Replacing the long-range repulsion in divinyl ketone by a short-range lower bound

The molecule is C₅H₆O, with the SMILES C=CC(=O)C=C. Its six heavy atoms, numbered in that order, have one π orbital each, and the five bonds are 1–2–3–4, 5–6 and 3–5. The Hamiltonian is H = −t Σ hᵢⱼ + Σ εᵢnᵢ + U Σ nᵢ↑nᵢ↓ + Σ Vᵢⱼ(nᵢ − 1)(nⱼ − 1), where hᵢⱼ = Σσ (c†ᵢσ cⱼσ + h.c.) hops along a bond. Here t = 2.4 eV and U = 11.13 eV. The site energy εᵢ is −4 eV on oxygen 4, and 0 elsewhere. The geometry is idealized as flat, with bonds of 1.4 Å and 120° angles; 1–2–3–5 and 2–3–5–6 are trans. The last sum has each pair of atoms once. At r Å apart, Vᵢⱼ is the Mataga–Nishimoto form U/(1 + Ur/14.4) rounded to 0.01 eV, which at the shortest distances gives 5.35 eV at 1.40 Å, 3.87 eV at 2.425 Å and 3.52 eV at 2.80 Å.

E₀ is the lowest energy of this finite Pariser–Parr–Pople model with six π electrons. How much of the repulsion can a short-range model keep, while staying below it as an operator?

Bounds are rounded outwards (lower ones down, upper ones up), and the uniform repulsion W is rounded down. Errors come from the printed numbers.

Up to one-body terms the repulsion is ½Σᵢⱼ Vᵢⱼnᵢnⱼ, with Vᵢᵢ = U. Its rows for inequivalent atoms are:
atom 1: 11.13, 5.35, 3.87, 3.52, 2.88, 2.34
atom 2: 5.35, 11.13, 5.35, 3.87, 3.87, 2.88
atom 3: 3.87, 5.35, 11.13, 5.35, 5.35, 3.87
atom 4: 3.52, 3.87, 5.35, 11.13, 3.87, 3.52

Put xᵢ = nᵢ − ρᵢ, with ρ = (0.94, 1, 0.8, 1.32, 1, 0.94) rounded from the symmetry-averaged density of H's numerical ground state, so that Σxᵢ = 0; all eigenvalues below are on such neutral vectors. If V − W is positive semidefinite on them, dropping ½x·(V − W)x can only lower the energy. This is Onsager's argument, and it leaves the repulsion W and a one-body potential. The simpler model's ground state, tried in the full H, also gives an upper bound. A uniform on-site W can be as large as V's least eigenvalue, 4.735 eV, whose charge pattern is (0.21, −0.41, 0.70, −0.31, −0.41, 0.21). With W = 4.73 eV, the dropped term's mean in H's numerical ground state is spread over V's eigenvectors as follows.

eigenvalue v | ⟨x²⟩ along it | ½(v − 4.73)⟨x²⟩
4.735 | 0.5708 | 0.001
5.439 | 0.4917 | 0.174
6.699 | 0.4481 | 0.441
7.753 | 0.1658 | 0.251
10.611 | 0.0622 | 0.183

A small semidefinite program then chooses, for each of two ranges, a W that is positive semidefinite on neutral vectors and makes that mean nearly least, and V − W ⪰ 0 is checked exactly after rounding. The table has one entry of each symmetry class where some W isn't 0.

atom or pair | V | W on-site | W up to one bond
1 | 11.13 | 5.00 | 8.78
2 | 11.13 | 5.65 | 7.25
3 | 11.13 | 2.88 | 5.71
4 | 11.13 | 6.78 | 6.34
1–2 | 5.35 | 0 | 2.47
2–3 | 5.35 | 0 | 0.89
3–4 | 5.35 | 0 | 0.32

Each interacting model's energy is certified by Cholesky factorization in every spin sector, in about 0.04 s. The best determinant found, which breaks spin symmetry with |n↑ − n↓| up to 0.59, gives −12.801 eV, which is 1.570 eV above the last row's upper bound. Errors are measured from that bound, as shares of this correlation energy.

W | largest eigenvalue of V − W | dropped term's mean in H's state | Σ⟨nᵢ↑nᵢ↓⟩ in the simpler model | E₀ ≥ | E₀ ≤ | lower bound's error
none (Hartree) | 10.61 | 5.162 | 1.54 | −21.257 | −12.411 | 439%
uniform on-site | 5.88 | 1.050 | 1.07 | −15.532 | −14.243 | 74%
on-site | 5.40 | 0.747 | 1.03 | −15.201 | −14.271 | 53%
up to one bond | 0.78 | 0.153 | 0.96 | −14.528 | −14.368 | 10%
all of V | 0.00 | 0.000 | 0.95 | −14.372 | −14.371 | –

Cutting V off in the fluctuations x, while keeping the one-body potential, isn't safe. Taking U alone or U and the bonds' Vᵢⱼ as W leaves least eigenvalues of −6.40 and −6.45 eV in V − W, and gives energies of about −10.818 and −14.394 eV, the first of which is above E₀.